An electron in a spherical shell with a metal core and a Robin wall: local-energy bounds

In effective atomic units, H = −½∇² − 1.5/(r² − 9) acts in the 3D continuum region 3 < r < 6, with ψ = 0 at r = 3 and ∂ψ/∂r = −ψ at r = 6. The potential is the attraction to the electron's image in a grounded metal core. Bound E, the lowest level with ℓ = 1, from both sides. Levels are counted within that sector.

Bounds are rounded outwards (lower ones down, upper ones up). Gaps come from the printed numbers.

Put r = 3 + 3x and write the radial function as f(x)/r. On 0 < x < 1,
  Hf = [−(2x + 5x² + 4x³ + x⁴)f″ − (3 + 2x + x²)f]/(36x + 90x² + 72x³ + 18x⁴).
The boundary conditions are f(0) = 0 and f′(1) = −(5/2)f(1). If f > 0 inside, E lies between the extremes of the local energy e = Hf/f (Barta). For e to stay finite, f needs f″(0) = −(3/2)f′(0).

For f = a₀ + a₁x + a₂x² + a₃x³ that means a₀ = 0, 3a₁ + 4a₂ = 0 and 5a₀ + 7a₁ + 9a₂ + 11a₃ = 0, so f = 44x − 33x² − x³ = x(44 − 33x − x²). Then e = (353 + 319x + 125x² + 7x³)/(1584 + 2772x + 162x² − 1674x³ − 666x⁴ − 18x⁵), which is least near x = 0.36 and greatest at x = 1, so 0.192 ≤ E ≤ 67/180.

Degree 4 allows:
  f = x(20 − 15x − 4x² + 3x³) = 20x − 15x² − 4x³ + 3x⁴,
  f′ = 20 − 30x − 12x² + 12x³,
  f″ = −30 − 24x + 36x²,
  (36x + 90x² + 72x³ + 18x⁴)·Hf = 203x² + 190x³ − 40x⁴ − 122x⁵ − 39x⁶,
  e = (203 + 190x − 40x² − 122x³ − 39x⁴)/(720 + 1260x − 54x² − 972x³ − 288x⁴ + 144x⁵ + 54x⁶).
Expand both polynomials in x^j(1 − x)^(6 − j):
j | numerator | denominator | ratio
0 | 203 | 720 | 0.2819
1 | 1408 | 5580 | 0.2523
2 | 3955 | 17046 | 0.2320
3 | 5678 | 25812 | 0.2200
4 | 4300 | 19872 | 0.2164
5 | 1564 | 7056 | 0.2217
6 | 192 | 864 | 0.2222
The denominators are positive, so f has no other zero and e is a weighted mean of the ratios. Rows 4 and 0, rounded outwards, prove 0.2163 ≤ E ≤ 0.2820.

Degree 6 does better:
  f = x(68 − 51x − 2x² − 15x³ + 19x⁴ − 5x⁵) = 68x − 51x² − 2x³ − 15x⁴ + 19x⁵ − 5x⁶,
  f′ = 68 − 102x − 6x² − 60x³ + 95x⁴ − 30x⁵,
  f″ = −102 − 12x − 180x² + 380x³ − 150x⁴,
  (36x + 90x² + 72x³ + 18x⁴)·Hf = 551x² + 868x³ + 390x⁴ − 893x⁵ − 598x⁶ + 211x⁷ + 155x⁸,
  e = (551 + 868x + 390x² − 893x³ − 598x⁴ + 211x⁵ + 155x⁶)/(2448 + 4284x + 234x² − 3168x³ − 1728x⁴ + 414x⁵ + 648x⁶ − 18x⁷ − 90x⁸).
Expand both polynomials in x^j(1 − x)^(8 − j):
j | numerator | denominator | ratio
0 | 551 | 2448 | 0.22508
1 | 5276 | 23868 | 0.22105
2 | 21894 | 98766 | 0.22168
3 | 50531 | 225288 | 0.22430
4 | 69737 | 307242 | 0.22698
5 | 57925 | 253530 | 0.22847
6 | 27776 | 121860 | 0.22793
7 | 6910 | 30744 | 0.22476
8 | 684 | 3024 | 0.22619
Rows 1 and 5, rounded outwards, prove 0.22104 ≤ E ≤ 0.22848. Subdivision sharpens that to 0.22263 ≤ E ≤ 0.22710, with e least near x = 0.15.

The next level in the sector is Δ ≈ 1.11 higher. Polynomials fitted to flatten e about a numerical solution's energy, checked exactly, give:
degree | lower | upper | gap/Δ | seconds
5 | 0.218 | 0.235 | 0.015 | 0.01
7 | 0.22565 | 0.22622 | 5.1e-4 | 0.02
9 | 0.225913 | 0.225943 | 2.7e-5 | 0.01
11 | 0.2259270 | 0.2259284 | 1.3e-6 | 0.02
14 | 0.2259276833 | 0.2259276931 | 8.8e-9 | 0.03

At E ≈ 0.2259 the eigenfunction's series begins x − 0.75x² − 0.0319x³ − 0.278x⁴ + 0.496x⁵, and f/68 begins x − 0.75x² − 0.0294x³ − 0.221x⁴ + 0.279x⁵. The printed f of degree 6 has ⟨r⟩ ≈ 4.790, against 4.788 for the eigenfunction (both uncertified). Its bounds are 0.0040 Δ apart, while its mean energy is only 8.8e-7 Δ above E (from unrounded values).

Local-energy bounds on the lowest level at four values of ℓ:
ℓ | lower | upper
0 | 0.1795 | 0.1796
1 | 0.2259 | 0.2260
2 | 0.3178 | 0.3179
3 | 0.4533 | 0.4534
So E lies above the lowest level of ℓ = 0, and below every level of ℓ = 2 and 3.